A ring of 22 squares around 2/5 of a flux quantum

· A · · · · ·
· B C D E · ·
F G H I J · ·
K ○ ○ L M N O
P ○ ○ ○ Q · ·
R S T U V · ·

A flux f = 2/5 threads the hole ○, and the lettered unit squares are field-free, with Neumann walls. Bound the lowest eigenvalue λ₁ of the continuum magnetic Laplacian.

Bounds, including those on the difference between two levels, are rounded outwards (lower ones down, upper ones up). Gaps and that difference come from the printed bounds.

For an upper bound, let ψ have constant modulus, and let its phase change only across the strips from the hole to the outside: K, P, Q, S, T and U of length 1; CH of length 2; ABG and DIL of length 3; LMNO of length 4. They cross at right angles in L, and add like resistors, to Σ1/length = 89/12, so λ₁ ≤ (4π/5)²/(22×89/12) ≤ 0.0388.

From below, split ψ into its means on the squares and a remainder, which costs at least π². That gives 1/λ₁ ≤ 1/a + 1/π², where a is the lowest level of the squares' graph Laplacian, with the phase 4π/5 on RS. Less 0.0202, that matrix has these Gaussian pivots:

square | neighbours | diagonal | pivot
A | B | 0.9798 | 0.980
B | A C G | 2.9798 | 1.959
C | B D H | 2.9798 | 2.469
D | C E I | 2.9798 | 2.575
E | D J | 1.9798 | 1.591
F | G K | 1.9798 | 1.980
G | B F H | 2.9798 | 1.838
H | C G I | 2.9798 | 1.649
I | D H J L | 3.9798 | 2.523
J | E I M | 2.9798 | 1.618
K | F P | 1.9798 | 1.208
L | I M | 1.9798 | 1.380
M | J L N Q | 3.9798 | 2.033
N | M O | 1.9798 | 1.488
O | N | 0.9798 | 0.308
P | K R | 1.9798 | 1.075
Q | M V | 1.9798 | 0.912
R | P S | 1.9798 | 0.991
S | R T | 1.9798 | 0.970
T | S U | 1.9798 | 0.949
U | T V | 1.9798 | 0.926
V | Q U | 1.9798 | 0.00064

All 22 are positive, so a > 0.0202 and λ₁ ≥ 0.0201. On Crouzeix–Raviart triangles of diameter h:

h | edges | Liu's bound | linear Ritz | gap/Ritz | time
1 | 150 | 0.0220 | 0.0263 | 16% | 20 ms
1/2 | 564 | 0.0231 | 0.0248 | 6.9% | 40 ms
1/4 | 2184 | 0.02356 | 0.02424 | 2.8% | 70 ms
1/8 | 8592 | 0.02375 | 0.02403 | 1.2% | 0.3 s

Given Liu's bound on a higher level, Lehmann–Goerisch with quartic elements encloses two.

f | graph bound | given | λ₁ | λ₂ | strips' bound
1/10 | 0.00146 | λ₃ ≥ 0.229 | 0.001740 to 0.001741 | 0.1522 to 0.1523 | 6π²/24475 ≤ 0.00242
1/5 | 0.00576 | λ₃ ≥ 0.256 | 0.006837 to 0.006838 | 0.1273 to 0.1274 | 24π²/24475 ≤ 0.00968
3/10 | 0.0123 | λ₃ ≥ 0.283 | 0.01477 to 0.01478 | 0.1035 to 0.1036 | 54π²/24475 ≤ 0.0218
2/5 | 0.0201 | λ₃ ≥ 0.304 | 0.02388 to 0.02389 | 0.08449 to 0.08451 | 96π²/24475 ≤ 0.0388
9/20 | 0.0231 | λ₃ ≥ 0.309 | 0.02742 to 0.02743 | 0.07844 to 0.07845 | 243π²/48950 ≤ 0.0490
1/2 | 0.0243 | λ₃ ≥ 0.311 | 0.02883 to 0.02884 | 0.07619 to 0.07621 | 6π²/979 ≤ 0.0605

At f = 1/2 they avoid crossing by 0.0473 to 0.0474, and the lower quartic state has these probabilities, in percent and uncertified:

   ·  6.5    ·    ·    ·    ·    ·
   ·  6.1  6.5  6.8  6.9    ·    ·
 4.0  5.3  6.3  6.6  6.7    ·    ·
 2.4    ○    ○  6.3  6.0  6.5  6.8
 1.0    ○    ○    ○  4.3    ·    ·
 0.3 <0.1  0.4  1.5  2.8    ·    ·